Weighted cluster bounds for the t–J model on a chain with hexagons and six sites per cell at n = 5/12

Spin-½ electrons move on an infinite one-dimensional lattice with sites A, B, C, D, E and F in each cell, and the operators c are projected so that no site is doubly occupied. Each cell's bonds, with the far end's cell offset in brackets, are of three types:
  α: A–B, A–C, D–F, D–E(1)
  β: A–D
  γ: B–E, F–C(1)
Coordination numbers are 3 for A and D, and 2 for B, C, E and F.

  H = Σ_bonds [−t T_ij + J(S_i·S_j − (1/4) n_i n_j)],

with T_ij = Σ_σ (c†_iσ c_jσ + h.c.), n_i = n_i↑ + n_i↓ and S_i the spin at i. Here t = 1 and J = 0.2. There are n = 5/12 electrons per site, or 5/2 per cell, and e is the ground-state energy per site. How well do clusters of 2 to 10 sites bound e from below?

Bounds are rounded outwards (lower ones down, upper ones up), and levels are rounded down unless marked “about”. Gaps and percentages come from the printed numbers.

Single bonds. Sharing each site's terms equally among its bonds writes H − μ Σ n_i, with μ = −2, as a sum of two-site operators h.
  α, 4 per cell (1 = A, 2 = B): h = −T_12 + 0.2 S_1·S_2 − 0.05 n_1 n_2 + (2/3) n_1 + n_2. With N = 0 to 2 electrons the lowest levels are 0, 5/6 − (1/6)√37 ≥ −0.1805 and 22/15.
  β, 1 per cell (1 = A, 2 = D): h = −T_12 + 0.2 S_1·S_2 − 0.05 n_1 n_2 + (2/3)(n_1 + n_2). The levels are 0, −1/3 and 17/15.
  γ, 2 per cell (1 = B, 2 = E): h = −T_12 + 0.2 S_1·S_2 − 0.05 n_1 n_2 + (n_1 + n_2). The levels are 0, 0 and 1.8.
A cell has ⟨Σ n_i⟩ = 2.5, so e ≥ [4 × (−0.1805) − 0.3334 + 2 × (0) − 2 × 2.5]/6 ≥ −1.0093.

Upper bounds come from trial states. Uncorrelated sites, filled at random, have energy −35/3456. A Fermi sea with one fixed spin direction on each site (a net spin of 0.21 per site) gives e ≤ −0.6450. Matrix-product states of bond dimension 16, 40 and 100 give e ≤ −0.6687, −0.6714 and −0.6718. A gap is the distance from a lower bound to −0.6718, relative to the energy −35/3456 + 0.6718 ≈ 0.6617 gained over the uncorrelated sites.

Anderson's clusters. Averaging a ground state over the lattice's symmetries keeps its energy and gives equivalent terms equal means. The equivalent sites are A ~ D and B ~ C ~ E ~ F. So if a cluster operator h has the same total coefficient, for each type of term, as one cell of H − μ Σ n_i, then 6e − 2.5μ = ⟨h⟩, which is at least the lowest level λ of h over all sectors of particle number and Sᶻ. Each bound has its own best μ, and a cluster's means refer to a mixture of the lowest states of h with the right density. Several clusters (I, II, …) may share h, and then their λ add. In equal sharing, each of them counts once for every symmetric copy that it has per cell. The table gives the lower bound on e when each total is shared equally, and when the shares are optimized. Sites are named by position, so B1 is site B of cell 1.
row | sites | shape | bonds | largest sector | equal weights | optimized | gap | seconds
(a) | A0 B0 E0; A0 B0 D0 | path; path | 1α 1γ; 1α 1β | 6 | −0.8582 | −0.8312 | 24% | <0.1
(b) | A0 B0 D0 E0 | path | 1α 1β 1γ | 12 | −0.8292 | −0.8063 | 20% | <0.1
(c) | A0 B0 C0 D0 E0 | tree | 2α 1β 1γ | 30 | −0.8085 | −0.7625 | 14% | 0.1
(d) | A0 D0 F0 B1 C1 E1 | tree | 2α 1β 2γ | 90 | −0.7505 | −0.7334 | 9.3% | 0.1
(e) | A0 D0 F0 A1 B1 C1 E1 | 6-ring, one dangling site | 4α 1β 2γ | 210 | −0.7188 | −0.7064 | 5.2% | 0.3
(f) | A0 D0 F0 A1 B1 C1 D1 E1 | 6-ring, two dangling sites | 4α 2β 2γ | 560 | −0.7014 | −0.6926 | 3.1% | 0.4
(g) | A0 B0 C0 D0 F0 A1 B1 C1 E1 | 6-ring, three dangling sites | 6α 1β 2γ | 1680 | −0.7254 | −0.6936 | 3.3% | 1
(h) | A0 B0 C0 D0 E0 F0 A1 B1 C1 E1 | 6-ring, four dangling sites | 6α 1β 3γ | 4200 | −0.7190 | −0.6928 | 3.2% | 10
(i) | A0 B0 C0 D0 F0 A1 B1 C1 D1 E1 | 6-ring, four dangling sites | 6α 2β 2γ | 4200 | −0.7291 | −0.6899 | 2.7% | 4
With equal weights (g), (h) and (i) each lose to some smaller cluster. Optimized, (f) with 8 sites beats every equal-weight row.

Number the sites as listed, from 1. Row (a) has bonds α 12, γ 23 in I and α 12, β 13 in II. Its optimized weights, at μ = −0.51, round to
  h on I = −2.63 T_12 − 2 T_23 + 0.47 S_1·S_2 + 0.4 S_2·S_3 − 0.19 n_1 n_2 − 0.1 n_2 n_3 + 0.39 n_1 + 1.64 n_2 + 0.07 n_3.
  h on II = −1.37 T_12 − T_13 + 0.33 S_1·S_2 + 0.2 S_1·S_3 − 0.01 n_1 n_2 − 0.05 n_1 n_3 + 0.66 n_1 − 0.03 n_3 + 0.33 n_2.
With 0, 1, 2, … electrons the lowest levels are about 0.00, −2.423, −2.419, 1.37 on I; 0.00, −1.291, −1.288, 0.62 on II. The proved minima give e ≥ [−2.4232 − 1.2910 − 0.51 × 2.5]/6 ≥ −0.8316. A separate certificate, not shown, has less rounded coefficients, and its own minima over all particle numbers give −0.8312.

Row (c) has bonds α 12 13, β 14, γ 25. Its optimized weights, at μ = −0.54, round to
  h = −3.41 T_12 − 0.59 T_13 − T_14 − 2 T_25 + 0.39 S_1·S_2 + 0.41 S_1·S_3 + 0.2 S_1·S_4 + 0.4 S_2·S_5 − 2.19 n_1 n_2 + 1.99 n_1 n_3 − 0.05 n_1 n_4 − 0.1 n_2 n_5 + 1.18 n_1 − 0.1 n_4 + 2.52 n_2 − 0.85 n_3 + 0.49 n_5.
The levels are about 0.00, −2.54, −3.225, −3.227, −1.97, 2.22. The proved minimum gives e ≥ [−3.2269 − 0.54 × 2.5]/6 ≥ −0.7629. A separate certificate with less rounded coefficients gives −0.7625.

Row (d) has bonds α 23 26, β 12, γ 35 46. Its optimized weights, at μ = −0.65, round to
  h = −4(T_23 + T_26)/2 − T_12 − 2(T_35 + T_46)/2 + 0.8(S_2·S_3 + S_2·S_6)/2 + 0.2 S_1·S_2 + 0.4(S_3·S_5 + S_4·S_6)/2 − 0.2(n_2 n_3 + n_2 n_6)/2 − 0.05 n_1 n_2 − 0.1(n_3 n_5 + n_4 n_6)/2 + 0.1 n_1 + 1.2 n_2 + 1.97(n_3 + n_6)/2 + 0.63(n_4 + n_5)/2.
The levels are about 0.00, −2.16, −2.776, −2.774, −2.22, −0.71, 2.92. The proved minimum gives e ≥ [−2.7758 − 0.65 × 2.5]/6 ≥ −0.7335. A separate certificate with less rounded coefficients gives −0.7334.

Row (f) has bonds α 23 28 45 46, β 12 47, γ 36 58. In its certificate, at μ = −0.46, h is the sum over rows of the coefficient times the average of the operators.
operators | equal share | mean at equal shares (uncertified) | optimized coefficient, rounded
n_i on A and D, total 0.92:
  n_1, n_7 | 1/2 | 0.12 | 0.14
  n_2, n_4 | 1/2 | 0.50 | 0.78
The terms that leave no choice add −4(T_23 + T_28 + T_45 + T_46)/4 − (T_12 + T_47)/2 − 2(T_36 + T_58)/2 + 0.8(S_2·S_3 + S_2·S_8 + S_4·S_5 + S_4·S_6)/4 − 0.2(n_2 n_3 + n_2 n_8 + n_4 n_5 + n_4 n_6)/4 + 0.2(S_1·S_2 + S_4·S_7)/2 − 0.05(n_1 n_2 + n_4 n_7)/2 + 0.4(S_3·S_6 + S_5·S_8)/2 − 0.1(n_3 n_6 + n_5 n_8)/2 + 1.84(n_3 + n_5 + n_6 + n_8)/4.
The levels are about 0.00, −1.62, −2.76, −3.004, −3.007, −2.83, −1.95, −0.28, 1.81. The proved minimum gives e ≥ [−3.0072 − 0.46 × 2.5]/6 ≥ −0.6929. A separate certificate with less rounded coefficients gives −0.6926. Equal weights let ⟨n_2⟩ exceed ⟨n_1⟩ by 0.38, and the optimum brings both to about 0.45.

Reweighting (f) gains 0.0088, or 30% of its gap at equal weights.

The gap 0.0208 of (f) splits among the terms of H by the difference of their uncertified means:
term | coefficient per site | mean in the bound | in the best trial state | part of the gap
T_ij on α bonds | −2/3 | 0.566 | 0.546 | 0.013
T_ij on β bonds | −1/6 | 0.573 | 0.503 | 0.012
T_ij on γ bonds | −1/3 | 0.618 | 0.632 | −0.005
S_i·S_j on α bonds | 2/15 | −0.048 | −0.045 | 0.0004
S_i·S_j on β bonds | 1/30 | −0.040 | −0.027 | 0.0004
Four smaller terms, not listed, make up −0.0002.

Result: −0.6899 ≤ e ≤ −0.6718, a gap of 2.7%. The lower bound comes from row (i), by a separate certificate that is not shown. The best mean-field energy found, −0.6450, is too high by 0.0268 to 0.0449.